The order of the low levels of BHeH⁶⁺ (line, R = 0.6 bohr)

Two electrons move in the continuum around fixed nuclei: B, He and H lie on a line in that order, with spacing R, where R = 0.6. In atomic units Ĥ = h₁ + h₂ + 1/r₁₂, with h = −∇²/2 − 5/r_B − 2/r_He − 1/r_H. Energies omit the nuclear repulsion, 2/0.6 + 10/0.6 + 5/1.2 ≈ 24.167. The point group is C∞v, of whose rotations about the z axis only multiples of 45° are used to sort the states. Levels are numbered 1¹Σ⁺, 2¹Σ⁺, … in each sector. How much of their order can be proved?

Bounds are rounded outwards (lower ones down, upper ones up). Gaps come from the printed numbers.

The states of h below −1.54 are counted by the eigenvalues above 1 of its Birman–Schwinger kernel. Expanding that in 1950 Sturmians, with a bound on the rest, shows that eigenvalue number 31 is at most 0.956, so there are only 30: 10×σ + 6×π + 3×δ + φ. Gaussian orbitals |i⟩ approximate those, and 4×σ + 2×π more allow for correlation. Bounds on their residuals prove h ≥ Σ eᵢ|i⟩⟨i| − 1.54(1 − P), where P projects on all 38. These are the main ones used below, with their radius about the centre of charge, their mean inverse distance from each kind of centre (which shows where they sit) and their e:

orbital | √⟨r²⟩ | ⟨1/r_B⟩ | ⟨1/r_He⟩ | ⟨1/r_H⟩ | e
1σ | 0.430 | 4.92 | 1.83 | 0.88 | −16.805
2σ | 0.674 | 1.77 | 2.72 | 1.64 | −8.795
1π | 0.884 | 1.47 | 1.30 | 0.86 | −6.209
3σ | 1.19 | 1.37 | 0.98 | 0.69 | −5.427
4σ | 1.3 | 1.06 | 1.16 | 1.55 | −4.266
5σ | 1.6 | 0.85 | 0.98 | 0.74 | −3.639
2π | 1.4 | 0.87 | 0.90 | 0.88 | −3.585
1δ | 1.6 | 0.77 | 0.76 | 0.64 | −3.232
3π | 2.0 | 0.72 | 0.67 | 0.53 | −3.008
6σ | 2.4 | 0.67 | 0.55 | 0.43 | −2.705

Without repulsion a configuration has its bare energy, the sum of its e. A state with an electron outside P is only known to lie above −16.805 − 1.54 = −18.345, a ceiling on every bound from these orbitals. Bazley's projection restores part of the repulsion: by Cauchy–Schwarz, 1/r₁₂ is at least the operator that is (Q r₁₂ Q)⁻¹ on a set Q of configurations and 0 elsewhere, so that replacement lowers every level. Here Q holds all 1444 products, and the true Ĥ in the same space gives upper bounds (33 s). Each gap is relative to the level's distance below the one-electron ion at −16.803.

level | leading configuration (uncertified) | its bare energy | lower | upper | gap
1¹Σ⁺ | (1σ)² 98% | −16.805 − 16.805 = −33.610 | −30.932 | −30.669 | 1.9%
1³Σ⁺ | 1σ 2σ 99% | −16.805 − 8.795 = −25.600 | −24.307 | −24.282 | 0.33%
2¹Σ⁺ | 1σ 2σ 97% | −16.805 − 8.795 = −25.600 | −23.983 | −23.872 | 1.6%
1³Π | 1σ 1π 98% | −16.805 − 6.209 = −23.014 | −21.792 | −21.759 | 0.67%
1¹Π | 1σ 1π 97% | −16.805 − 6.209 = −23.014 | −21.659 | −21.578 | 1.7%
2³Σ⁺ | 1σ 3σ 98% | −16.805 − 5.427 = −22.232 | −21.191 | −21.169 | 0.50%
3¹Σ⁺ | 1σ 3σ 96% | −16.805 − 5.427 = −22.232 | −21.063 | −20.994 | 1.6%
3³Σ⁺ | 1σ 4σ 96% | −16.805 − 4.266 = −21.071 | −20.232 | −20.202 | 0.88%
4¹Σ⁺ | 1σ 4σ 94% | −16.805 − 4.266 = −21.071 | −20.139 | −20.059 | 2.5%
4³Σ⁺ | 1σ 5σ 96% | −16.805 − 3.639 = −20.444 | −19.686 | −19.659 | 0.95%
5¹Σ⁺ | 1σ 5σ 96% | −16.805 − 3.639 = −20.444 | −19.671 | −19.633 | 1.3%
2³Π | 1σ 2π 97% | −16.805 − 3.585 = −20.390 | −19.608 | −19.578 | 1.1%
2¹Π | 1σ 2π 95% | −16.805 − 3.585 = −20.390 | −19.589 | −19.549 | 1.5%
1³Δ | 1σ 1δ 97% | −16.805 − 3.232 = −20.037 | −19.349 | −19.298 | 2.0%
1¹Δ | 1σ 1δ 96% | −16.805 − 3.232 = −20.037 | −19.347 | −19.292 | 2.2%
3³Π | 1σ 3π 95% | −16.805 − 3.008 = −19.813 | −19.180 | −19.156 | 1.0%
3¹Π | 1σ 3π 92% | −16.805 − 3.008 = −19.813 | −19.150 | −19.109 | 1.8%
5³Σ⁺ | 1σ 6σ 95% | −16.805 − 2.705 = −19.510 | −18.955 | −18.933 | 1.0%

The same calculation puts every other level at −18.920 or above, so exactly 5·1 + 4·2 + 5·3 + 4·6 = 52 states lie lower, counting each level's spin and spatial degeneracy. The proved order is 1¹Σ⁺ < 1³Σ⁺ < 2¹Σ⁺ < 1³Π < 1¹Π < 2³Σ⁺ < 3¹Σ⁺ < 3³Σ⁺ < 4¹Σ⁺ < {4³Σ⁺, 5¹Σ⁺} < {2³Π, 2¹Π} < {1³Δ, 1¹Δ} < 3³Π < 3¹Π < 5³Σ⁺, with overlapping enclosures in braces.

Separate Temple–Lehmann bounds with correlated Gaussians narrow 1¹Σ⁺ to [−30.6822299, −30.6822177], 1³Σ⁺ to [−24.285002, −24.284863] and 1³Π to [−21.763648, −21.763159].

Where one configuration makes up at least half of both a triplet and a singlet of the same symmetry, the best of these enclosures test Hund's rule. The means are those of the pure configuration in each spin:

configuration | levels | ⟨r₁₂⟩ | ⟨1/r₁₂⟩ | singlet − triplet | lower level
1σ 2σ | 1³Σ⁺, 2¹Σ⁺ | 0.864, 0.765 | 1.35, 1.81 | [0.301863, 0.413002] | triplet
1σ 1π | 1³Π, 1¹Π | 0.915, 0.846 | 1.30, 1.55 | [0.104159, 0.185648] | triplet
1σ 3σ | 2³Σ⁺, 3¹Σ⁺ | 1.08, 1.05 | 1.10, 1.32 | [0.106, 0.197] | triplet
1σ 4σ | 3³Σ⁺, 4¹Σ⁺ | 1.39, 1.37 | 0.898, 1.04 | [0.063, 0.173] | triplet
1σ 5σ | 4³Σ⁺, 5¹Σ⁺ | 1.50, 1.49 | 0.806, 0.843 | [−0.012, 0.053] | undecided
1σ 2π | 2³Π, 2¹Π | 1.42, 1.42 | 0.844, 0.881 | [−0.011, 0.059] | undecided
1σ 1δ | 1³Δ, 1¹Δ | 1.51, 1.51 | 0.769, 0.778 | [−0.049, 0.057] | undecided
1σ 3π | 3³Π, 3¹Π | 1.85, 1.84 | 0.679, 0.736 | [0.006, 0.071] | triplet